Raising a lower bound for paired electrons, a few operators at a time: two N–H σ bonds and two lone pairs of hydrazine with its N2–H6 bond stretched to 1.15 Å

Hydrazine (H₄N₂, SMILES NN, with its heavy atoms numbered from the left), with its N2–H6 bond stretched from 1.02 to 1.15 Å. Bond lengths in Å: N2–H5 1.02. We keep 8 electrons in 6 localized RHF/6-31G* orbitals, and freeze the other 10. Filled in the mean field: 1 = σ(N2–H5), 2 = σ(N2–H6), 3 = sp(N2), 4 = sp(N1). Empty: 5 = σ*(N2–H6), 6 = σ*(N2–H5).

We keep only the states in which every orbital is empty or holds a pair (seniority zero), so that each orbital is a pseudospin. Let b_p remove the pair from orbital p, and n_p = b_p†b_p. Operators on different orbitals commute, b_p b_p = 0 and b_p b_p† = 1 − n_p. Then H = Σ ε_p n_p + Σ_(p<q) [V_pq n_p n_q + K_pq (b_p†b_q + b_q†b_p)], where ε is the energy of a pair, V the repulsion of two pairs and K the exchange integral. It is defined by these rounded values, in millihartree, and any others are zero.
ε1 = −7435, ε2 = −6970, ε3 = −6911, ε4 = −5087, ε5 = −5355, ε6 = −5257
V12 = 1815, V13 = 2041, V14 = 1159, V15 = 1764, V16 = 2394, V23 = 1960, V24 = 1051, V25 = 2228, V26 = 1709, V34 = 1191, V35 = 1922, V36 = 1941, V45 = 1035, V46 = 1098, V56 = 1666
K12 = 23, K13 = 37, K14 = 1, K15 = 23, K16 = 170, K23 = 34, K24 = 3, K25 = 174, K26 = 20, K34 = 1, K35 = 31, K36 = 31, K45 = 8, K46 = 2, K56 = 19

E₀ is the lowest energy of this H for 4 pairs. Leaving out states can only raise the energy, so a lower bound for this H is not one for the whole active space. ⟨H⟩ is linear in the moments, the expectation values of normal-ordered products. As H is real, we can take the state to be real, so that a product and its adjoint have the same moment. Minimizing ⟨H⟩ over all values of the moments that meet a chosen set of necessary conditions is a semidefinite program, and gives a lower bound (the moment or sum-of-squares hierarchy, or bootstrap).

The conditions that we impose are:
- Products of occupations have the moments of some probability distribution over determinants with 4 pairs. Any other moment has the box bounds ±0.5.
- The square O†O has ⟨O†O⟩ ≥ 0 for every real combination O of the operators in a chosen basis, so that their moment matrix ⟨A†B⟩ is positive semidefinite. The basis can hold products of b, b† and n on up to two orbitals. The matrix has a block for each change in the number of pairs: b (with nb), b† (with nb†), b†b (with 1, n and nn), bb and b†b†. A moment enters the program when it first appears in H or in a condition, so a larger basis can bring new unknowns. So we test a candidate on the known part of its matrix, leaving out the operators whose products with it are new moments.

This H is small enough to diagonalize, so we do that first. To make a trial state, we take the main kets of the exact lowest state, and optimize and round their amplitudes. This trial state, which we don't normalize, gives an upper bound. Its kets list the orbitals that hold a pair.
ψ = 100|1 2 3 4⟩ − 11|1 3 4 5⟩ − 9|2 3 4 6⟩ − 2|1 2 4 5⟩ − 2|1 2 4 6⟩ − |2 3 4 5⟩ + |3 4 5 6⟩
Its energy is U ≈ −17221.815, and its correlation energy, counted from its first ket, is 36. The orbitals hold 1.98, 1.98, 2.00, 2.00, 0.02 and 0.02 electrons. By the gap we mean U minus the lower bound, and by a gain or loss a rise or fall of the lower bound. We also use E₀ to judge our progress and decide when to stop.

We start with these operators in the basis:
Block b†: b1†, b2†, b3†, b4†, b5†, b6†
The bound is then −17236.68.

At each step we look for single operators or small groups that would rule out the current minimizer, and shortlist them, mainly by cheap estimates that use ψ. We try each candidate by solving again, and keep the one that raises the bound most per operator. Those that we show or work through are picked afterwards: the winner, and a sample that favours large gains and violations. Choices are made before rounding, and ties or very near ties are broken arbitrarily. Gains, losses and computed bounds follow from the rounded gaps, so a very small gain or loss shows as zero. Moments, matrix entries, weights and other diagnostics are each rounded from unrounded values, so they can disagree in the last digits, or show as zero when small. Numbers are computed in floating point unless they are called proved. Proved bounds are rounded outwards, and the windows between them come from the printed numbers, as do percentages. By the minimizer we mean the optimal moments, taken near their analytic centre if they aren't unique.

The dual solution is a certificate: it writes ⟨H⟩ as the bound plus nonnegative terms, such as weighted squares. A term's slack is its value in ψ, so the slacks add up to the gap and show where the bound, or ψ, falls short. In a tight certificate, an operator's square can therefore have a large weight only if the operator nearly annihilates ψ. A certificate's split into squares isn't unique, so squares that we quote in different places can come from different splits. In tables, O combines the new operators, and perhaps some already in the basis, so that its square has a negative average at the minimizer.

Step 1. The gap is 14.86. We try 12 candidates, and show 8.
Terms with most slack, taking at most one from each block: 29(0.5 + ⟨b5†b6⟩) has 14.4.
add | O | ⟨O†O⟩ | in ψ | gain
1, n5, b5†b6 | b5†b6 + 0.8 n5 + 0.3 | −1.0 | 0.12 | 14.11
1, b6†b5, n6 | b6†b5 + 0.9 n6 + 0.3 | −1.1 | 0.12 | 14.11
n5, b5†b6 | n5 + b5†b6 | −1.0 | 0.02 | 14.11
b6†b5, n6 | b6†b5 + n6 | −1.0 | 0.02 | 14.11
b5, b6 | b5 + b6 | −1.0 | 0.02 | 14.11
n5b6† | n5b6† + 0.4 b5† | −0.23 | 0.17 | 11.00
n5b6†, n6b5† | n5b6† + n6b5† | −1.0 | 0.02 | 14.11
n6b5† | n6b5† + 0.4 b6† | −0.23 | 0.17 | 11.80
We keep n6b5†. The new certificate has n6b5† in the square of n6b5† + 0.09 b6†, with weight 151, and its cross terms with n6b5† supply 29 of the coefficient 38 of ⟨b5†b6⟩ in ⟨H⟩.

Step 2. The gap is 3.06. We try 13 candidates, and show 7.
(a) The minimizer has ⟨b5†b6⟩ = −0.09 (0.00 in ψ; coefficient 38 in ⟨H⟩, counting every term with this moment), ⟨n5⟩ = 0.01, ⟨n6⟩ = 0.01 and ⟨n5n6⟩ = 0. For O = n5b6† + n6b5†,
⟨O†O⟩ = [⟨n5⟩ − ⟨n5n6⟩] + [⟨n6⟩ − ⟨n5n6⟩] + 2⟨b5†b6⟩ = 0.010 + 0.010 − 0.180 = −0.160, against 0.023 in ψ.
Adding n5b6† would bring in 4 new moments. It gains 2.31.
(b) The minimizer has ⟨n6b1†b5⟩ = 0.009 (0.000 in ψ; coefficient 0 in ⟨H⟩), ⟨n1n6⟩ = 0 and ⟨n5n6⟩ = 0. For O = n6b1 − n6b5,
⟨O†O⟩ = ⟨n1n6⟩ + ⟨n5n6⟩ − 2⟨n6b1†b5⟩ = 0.0000 + 0.0000 − 0.0180 = −0.0180, against 0.0005 in ψ.
Adding n6b1 and n6b5 gains 2.04.
Gains from other candidates: b1†b5, b6†b1 and n6 → 2.00; b1†b5 and n1n6 → 2.05; n5 and b5†b6 → 2.31; n1b5† → 1.87; b1b6 and b5b6 → 2.04.
We keep n5b6†. The new certificate has n5b6† in the square of n6b5† + 0.76 n5b6†, with weight 19, and its cross terms with n5b6† supply 29 of the coefficient 38 of ⟨b5†b6⟩ in ⟨H⟩.

Step 3. The gap is 0.754. We try 15 candidates.
As a check, we then solve for each operator not yet in block b†, with these gains: n1b2† → 0.000; n2b1† → 0.000; n1b3† → 0.000; n3b1† → 0.000; n1b4† → 0.000; n4b1† → 0.000; n1b5† → 0.158; n5b1† → 0.006; n1b6† → 0.000; n6b1† → 0.031; n2b3† → 0.000; n3b2† → 0.000; n2b4† → 0.000; n4b2† → 0.000; n2b5† → 0.000; n5b2† → 0.067; n2b6† → 0.094; n6b2† → 0.008; n3b4† → 0.000; n4b3† → 0.000; n3b5† → 0.000; n5b3† → 0.082; n3b6† → 0.000; n6b3† → 0.012; n4b5† → 0.000; n5b4† → 0.000; n4b6† → 0.000; n6b4† → 0.000.
The best of these is also the best of our candidates. We keep n1b5†. To see why n1b5† and b5† go together, note that n1b5†|1 2 3 4⟩ = b5†|1 2 3 4⟩. So this ket of ψ is annihilated by n1b5† − b5†. Its square averages to 0.008 in ψ, against 1.0 for n1b5† alone. The new certificate has n1b5† in the square of b5† − n6b5† − 0.99 n1b5† + 0.61 b1† + …, with weight 255.

If a square averages to −v at the minimizer, forcing it up to zero should raise the bound by about kv²/2, where k is its stiffness. A new operator often gains more than that, since it allows other squares too. One extra solve gives the stiffness of every square: 1/k = gᵀ(∇²Φ)⁻¹g, where g is the gradient of that average with respect to the independent moments, and Φ = −μ Σ log det is the interior-point solver's barrier, summed over the blocks and scalar inequalities, at the central path's point with μ = gap/200. These estimates can be a poor guide, so we leave them out at steps where box bounds account for much of the gap, and out of a step's table, or its set of worked examples, if that has an estimate far above the gap.

Step 4. The gap is 0.596. We try 16 candidates, and show 8.
(a) The minimizer has ⟨b5†b6⟩ = −0.0083 (0.001 in ψ; coefficient 38 in ⟨H⟩), ⟨n1⟩ = 0.9922, ⟨n6⟩ = 0.0078, ⟨n1n6⟩ = 0, ⟨n5n6⟩ = 0 and ⟨n1b5†b6⟩ = −0.0003. For O = b6† − n1b6† + 0.7 n6b5†,
⟨O†O⟩ = [1 − ⟨n6⟩] + [⟨n1⟩ − ⟨n1n6⟩] + 0.49[⟨n6⟩ − ⟨n5n6⟩] − 2[⟨n1⟩ − ⟨n1n6⟩] + 1.4⟨b5†b6⟩ − 1.4⟨n1b5†b6⟩ = 0.9922 + 0.9922 + 0.0038 − 1.9844 − 0.0116 + 0.0004 = −0.0074, against 0.0054 in ψ.
Adding n1b6† would bring in the new moments ⟨n1b2†b6⟩, ⟨n1b3†b6⟩ and ⟨n1b4†b6⟩, and give the enlarged matrix the lowest eigenvalue −0.0045, whose eigenvector's square has stiffness 4200, which suggests a gain of 0.043. It gains 0.123.
(b) The minimizer has ⟨b5†b6⟩ = −0.008 (0.001 in ψ; coefficient 38 in ⟨H⟩). For A = b1†b5†, B = b1†b6† and C = b5†b6†,
⟨A†A⟩ = 1 − ⟨n1⟩ − ⟨n5⟩ + ⟨n1n5⟩ = 0.008
⟨A†B⟩ = ⟨b5†b6⟩ − ⟨n1b5†b6⟩ = −0.008, ⟨B†B⟩ = 1 − ⟨n1⟩ − ⟨n6⟩ + ⟨n1n6⟩ = 0
⟨A†C⟩ = ⟨b1†b6⟩ − ⟨n5b1†b6⟩ = −0.09, ⟨B†C⟩ = ⟨b1†b5⟩ − ⟨n6b1†b5⟩ = −0.01, ⟨C†C⟩ = 1 − ⟨n5⟩ − ⟨n6⟩ + ⟨n5n6⟩ = 0.98
So O = A + B + 0.1C has ⟨O†O⟩ = −0.018, against 0 in ψ.
Adding b1†b5†, b1†b6† and b5†b6† would give eigenvalue −0.0088 and stiffness 4600, so we expect 0.18. They gain 0.183.
Gains from other candidates: the constant, b1†b5 and b1†b6 → 0.148; n1, b1†b5 and b1†b6 → 0.151; b2, b5 and b6 → 0.098; n6b2† → 0.005; n5b3† → 0.051; n6b3† → 0.007.
We keep n1b6†. Note that n1b6†|1 2 3 4⟩ = b6†|1 2 3 4⟩. So this ket of ψ is annihilated by n1b6† − b6†. Its square averages to less than 0.001 in ψ, against 1.0 for n1b6† alone. The new certificate has n1b6† in the square of n1b6† − 0.96 b6† + 0.45 b1† + 0.09 n1b5† + …, with weight 375, and its cross terms with n1b6† supply all of the coefficient 340 of ⟨b1†b6⟩ in ⟨H⟩.

Step 5. The gap is 0.473. We try 15 candidates, and show 13.
(a) The minimizer has ⟨n6⟩ = 0.0078 (0.0084 in ψ). For A = n6b3† and B = n1b6†,
⟨A†A⟩ = ⟨n6⟩ − ⟨n3n6⟩ = 0.00003
⟨A†B⟩ = ⟨n1b3†b6⟩ = −0.019, ⟨B†B⟩ = ⟨n1⟩ − ⟨n1n6⟩ = 0.99
So O = A + 0.02B has ⟨O†O⟩ = −0.00033, against 0.000005 in ψ.
Adding n6b3† would bring in 4 new moments, and give eigenvalue −0.00056 and stiffness 20000, so we expect 0.003. It gains 0.002.
(b) The minimizer has ⟨n1n6⟩ = 0.00004 (0.0004 in ψ), ⟨n1b5†b6⟩ = −0.0007 (0.0004 in ψ; coefficient 0 in ⟨H⟩), ⟨n5⟩ = 0.013, ⟨n1n3⟩ = 0.99, ⟨n1b3†b5⟩ = −0.02 and ⟨n1b3†b6⟩ = −0.019. For O = n1b6 + 0.1 b5 + 0.02 n1b3,
⟨O†O⟩ = ⟨n1n6⟩ + 0.01⟨n5⟩ + 0.0004⟨n1n3⟩ + 0.2⟨n1b5†b6⟩ + 0.04⟨n1b3†b6⟩ + 0.004⟨n1b3†b5⟩ = 0.00004 + 0.00013 + 0.00040 − 0.00014 − 0.00076 − 0.00008 = −0.00041, against 0.00013 in ψ.
Adding b5, n1b3 and n1b6 would give eigenvalue −0.00042 and stiffness 1400000, so we expect 0.12. They gain 0.090.
(c) The minimizer has ⟨n5⟩ = 0.0135 (0.0124 in ψ). For A = b2†, B = n5b2† and C = b6†,
⟨A†A⟩ = 1 − ⟨n2⟩ = 0.01276
⟨A†B⟩ = ⟨n5⟩ − ⟨n2n5⟩ = 0.012757, ⟨B†B⟩ = ⟨n5⟩ − ⟨n2n5⟩ = 0.01276
⟨A†C⟩ = ⟨b2†b6⟩ = −0.0111, ⟨B†C⟩ = ⟨n5b2†b6⟩ = 0.0000, ⟨C†C⟩ = 1 − ⟨n6⟩ = 0.99
So O = A − B + 0.01C has ⟨O†O⟩ = −0.00012, against 0.00010 in ψ.
Adding n5b2† would bring in 4 new moments, and give eigenvalue −0.000077 and stiffness 15000000, so we expect 0.044. It gains 0.051.
Gains from other candidates: b6†b3, b6†b5 and n1n6 → 0.091; n1b3, n1b5 and n1b6 → 0.090; n5b1† → 0.001; n6b1† → 0.012; n6b2† → 0.002; n5b3† → 0.039; n5b4† → 0.000; b1b3, b1b5 and b1b6 → 0.090; b1†b5†, b1†b6† and b5†b6† → 0.060; b3†b5† and b5†b6† → 0.039.
We keep n5b2†. The new certificate has n5b2† in the square of n5b2† − 0.58 b2† + 0.05 b5† + …, with weight 3656, and its cross terms with n5b2† supply all of the coefficient 348 of ⟨b2†b5⟩ in ⟨H⟩.

Step 6. The gap is 0.422. We try 13 candidates, and show 6.
Terms with most slack: the square of n5b2† − 0.93 b2† + 0.28 b1† − 0.1 b4† + … with weight 2039 has 0.15.
The minimizer has ⟨n1n6⟩ = 0.00006 (0.00039 in ψ), ⟨n1b5†b6⟩ = −0.0009 (0.0004 in ψ; coefficient 0 in ⟨H⟩), ⟨n1n3⟩ = 0.99, ⟨n1n5⟩ = 0.013, ⟨n1b3†b5⟩ = −0.02 and ⟨n1b3†b6⟩ = −0.019. For O = n1b6 + 0.1 n1b5 + 0.02 n1b3,
⟨O†O⟩ = ⟨n1n6⟩ + 0.01⟨n1n5⟩ + 0.0004⟨n1n3⟩ + 0.2⟨n1b5†b6⟩ + 0.04⟨n1b3†b6⟩ + 0.004⟨n1b3†b5⟩ = 0.00006 + 0.00013 + 0.00040 − 0.00018 − 0.00076 − 0.00008 = −0.00043, against 0.00013 in ψ.
Adding n1b3, n1b5 and n1b6 would give eigenvalue −0.00044 and stiffness 1300000, so we expect 0.13. They gain 0.090.
Other candidates:
add | lowest eigenvector of the enlarged matrix | eigenvalue −v | eigenvector's square in ψ | k | kv²/2 | gain
b6†b3, b6†b5, n1n6 | n1n6 + 0.1 b6†b5 + 0.021 b6†b3 | −0.00044 | 0.00011 | 1300000 | 0.13 | 0.090
n5b1† | 0.8 n5b1† + 0.5 b1† + 0.07 n5b6† + … | −0.00028 | 0.000010 | 9900 | <0.001 | 0.001
n5b3† | 0.9 b3† − 0.5 n5b3† + … | −0.00023 | 0.000001 | 3600000 | 0.10 | 0.049
n6b3† | 0.9 n6b3† + 0.5 b3† + … | −0.00061 | 0.000016 | 18000 | 0.003 | 0.002
b1†b5†, b1†b6†, b5†b6† | 0.7 b1†b6† + 0.7 b1†b5† + 0.07 b5†b6† | −0.0012 | <0.00001 | 58000 | 0.042 | 0.060
We keep n5b3†. The new certificate has n5b3† in the square of n5b3† − 0.53 b3† + 0.01 b5† + …, with weight 2998, and its cross terms with n5b3† supply all of the coefficient 62 of ⟨b3†b5⟩ in ⟨H⟩.

Step 7. The gap is 0.373. We try 15 candidates, and show 7.
(a) The minimizer has ⟨b2†b5⟩ = −0.1118 (−0.1086 in ψ; coefficient 348 in ⟨H⟩) and ⟨n1n5⟩ = 0.0130 (0.0122 in ψ). For A = n5b2†, B = b2†, C = n1b2† and D = b5†,
⟨A†A⟩ = ⟨n5⟩ − ⟨n2n5⟩ = 0.01266
⟨A†B⟩ = ⟨n5⟩ − ⟨n2n5⟩ = 0.012662, ⟨B†B⟩ = 1 − ⟨n2⟩ = 0.01272
⟨A†C⟩ = ⟨n1n5⟩ − ⟨n1n2n5⟩ = 0.012662, ⟨B†C⟩ = ⟨n1⟩ − ⟨n1n2⟩ = 0.012720, ⟨C†C⟩ = ⟨n1⟩ − ⟨n1n2⟩ = 0.01272
⟨A†D⟩ = ⟨b2†b5⟩ = −0.11178, ⟨B†D⟩ = ⟨b2†b5⟩ = −0.11178, ⟨C†D⟩ = ⟨n1b2†b5⟩ = −0.11091, ⟨D†D⟩ = 1 − ⟨n5⟩ = 0.9870
So O = A + 0.9B − 0.74C + 0.13D has ⟨O†O⟩ = −0.00016, against 0.000064 in ψ.
Adding n1b2† would bring in 4 new moments, and give eigenvalue −0.00010 and stiffness 77000, so we expect less than 0.001. It gains 0.002.
(b) The minimizer has ⟨n1b5†b6⟩ = −0.0021 (0.0004 in ψ; coefficient 0 in ⟨H⟩), ⟨n2⟩ = 0.99, ⟨n5⟩ = 0.0130, ⟨n1n6⟩ = 0.0004, ⟨b2†b5⟩ = −0.112 and ⟨n1b2†b6⟩ = −0.007. For O = b5 + n1b6 + 0.1 b2,
⟨O†O⟩ = ⟨n5⟩ + ⟨n1n6⟩ + 0.01⟨n2⟩ + 2⟨n1b5†b6⟩ + 0.2⟨b2†b5⟩ + 0.2⟨n1b2†b6⟩ = 0.0130 + 0.0004 + 0.0099 − 0.0042 − 0.0224 − 0.0014 = −0.0047, against 0.0018 in ψ.
Adding b2, b5 and n1b6 would give eigenvalue −0.0026 and stiffness 100000, so we expect 0.34. They gain 0.074.
Gains from other candidates: n1b2, n1b5 and n1b6 → 0.074; n5b1† → 0.001; n6b1† → 0.012; b1b2, b1b5 and b1b6 → 0.074; b1†b5†, b1†b6† and b5†b6† → 0.060.
We keep b2, b5 and n1b6. Note that b5|1 3 4 5⟩ = b2|1 2 3 4⟩. These kets have amplitudes −11 and 100 in ψ, so they cancel in b5 + 0.11 b2. Its square averages to 0.00050 in ψ, against 0.012 for b5 alone. The new certificate has b2 in the square of n1b6 + 0.82 b5 + 0.1 b2, with weight 18.

With 9 operators added, the bound is −17222.114 and the gap is 0.299. We stop here, because little is left to gain in this way.

Gains from completing one block: b†b → 0.087; b → 0.087; b† → 0.018; bb → 0.008; b†b† → 0.061.
Putting every allowed operator into the basis would leave a gap of 0.212.

To see which of the first 6 choices still matter, we take each out of the final basis in turn:
operators | gain when added | loss if removed now
n6b5† | 11.80 | 0.000
n5b6† | 2.31 | 0.106
n1b5† | 0.158 | 0.000
n1b6† | 0.123 | 0.183
n5b2† | 0.051 | 0.053
n5b3† | 0.049 | 0.075

A cheaper search takes the candidate with the highest score per operator at each step, without trying the others. Let −v be the lowest eigenvalue that the candidate's block would have at the minimizer, and s the average in ψ of that eigenvector's square. From the same start, each score picks up to 9 operators, and stops sooner if it finds no candidate that fits. These are its picks, and the gap after each:
By the violation v: n5b6† and n6b5† → 0.754; b5†b2, n5 and b5†b6 → 0.498; n6b3† → 0.495; b5†b1 → 0.435; n5b1† → 0.368; n6b2† → 0.344.
By the relative violation v/(v + s): n6b5† → 3.06; n6b3† → 3.03; n6b1† → 2.980; n5b6† → 0.711; n5b3† → 0.641; n5b1† → 0.639; n1b5† → 0.513; n3b5† → 0.511; n1b2† → 0.507.
By their product v²/(v + s): n5b6† and n6b5† → 0.754; b5†b2, n5 and b5†b6 → 0.498; n6b3† → 0.495; n5b3† → 0.398; n5b1† → 0.396; b5†b1 → 0.322.
The search above left 0.299 after 9 operators.

For a proof in whole numbers, we take the conditions that we chose, and leave out operators or split blocks wherever that loses little. We then search for whole numbers near their sum-of-squares certificate for 10⟨H⟩, by lattice reduction and simulated annealing. Each Gram matrix Z below is given by its lower triangle. It is positive semidefinite, since in Gaussian elimination every pivot is positive, and so Σ Z_AB ⟨A†B⟩ ≥ 0.

b5: 245
n1b6: 146 194
b2: 31 20 4
Pivots: 245, 107, 0.06

n5b2†: 37853
n5b3†: 669 30295
b2†: −22740 −335 22672
b1†: 0 0 230 19243
b4†: 0 0 30 10 18135
b3†: −334 −16607 340 370 10 16401
n1b6†: 0 0 −20 1691 0 0 2952
b6†: −162 −284 200 9 20 310 −2803 2810
b5†: 1714 310 −5 37 80 0 −163 166 217
n5b6†: 350 616 −188 0 0 −332 8 −15 24 23
n1b5†: 0 0 0 193 0 0 177 −160 −17 0 19
Pivots: 37853, 30283, 9011, 19237, 18135, 7287, 2803, 0.06, 7.8, 7.3, 0.07

Subtract the averages of all these from 10⟨H⟩. For example, these coefficients of 10⟨H⟩ split as follows:
⟨b1†b2⟩: 460 = 460 (b†)
⟨b1†b3⟩: 740 = 740 (b†)
⟨b1†b5⟩: 460 = 460 (b†)
⟨b1†b6⟩: 3400 = 3400 (b†)
⟨b2†b3⟩: 680 = 680 (b†)
⟨b2†b5⟩: 3480 = 62 (b) + 3418 (b†)
⟨b2†b6⟩: 400 = 400 (b†)
⟨b3†b5⟩: 620 = 620 (b†)
⟨b3†b6⟩: 620 = 620 (b†)
⟨b5†b6⟩: 380 = 380 (b†)
The part of the remainder that has only occupations is −79478 − 52438⟨n1⟩ − 47032⟨n2⟩ − 52709⟨n3⟩ − 32735⟨n4⟩ − 43025⟨n5⟩ − 49760⟨n6⟩ + 18150⟨n1n2⟩ + 20410⟨n1n3⟩ + 11590⟨n1n4⟩ + 17609⟨n1n5⟩ + 21092⟨n1n6⟩ + 19600⟨n2n3⟩ + 10510⟨n2n4⟩ + 14653⟨n2n5⟩ + 17090⟨n2n6⟩ + 11910⟨n3n4⟩ + 16301⟨n3n5⟩ + 19410⟨n3n6⟩ + 10350⟨n4n5⟩ + 10980⟨n4n6⟩ + 16653⟨n5n6⟩ + 16⟨n1n5n6⟩.
Its lowest values on determinants are −172222 on n1n2n3n4, −172215 on n1n3n4n5, −172214 on n2n3n4n6, −172103 on n3n4n5n6, −172031 on n1n2n4n6 and −171846 on n1n2n4n5.
Every other moment cancels.
So E₀ ≥ −172222/10. The computed bound was −17222.114, so this shorter proof gives up 0.086.

With the trial state, we have proved −17222.200 ≤ E₀ ≤ −17221.814, a window of 0.386, or 1.1% of ψ's correlation energy. Our earlier diagonalization gave E₀ ≈ −17222.027, so the lower bound is off by 0.173 and the upper by 0.213.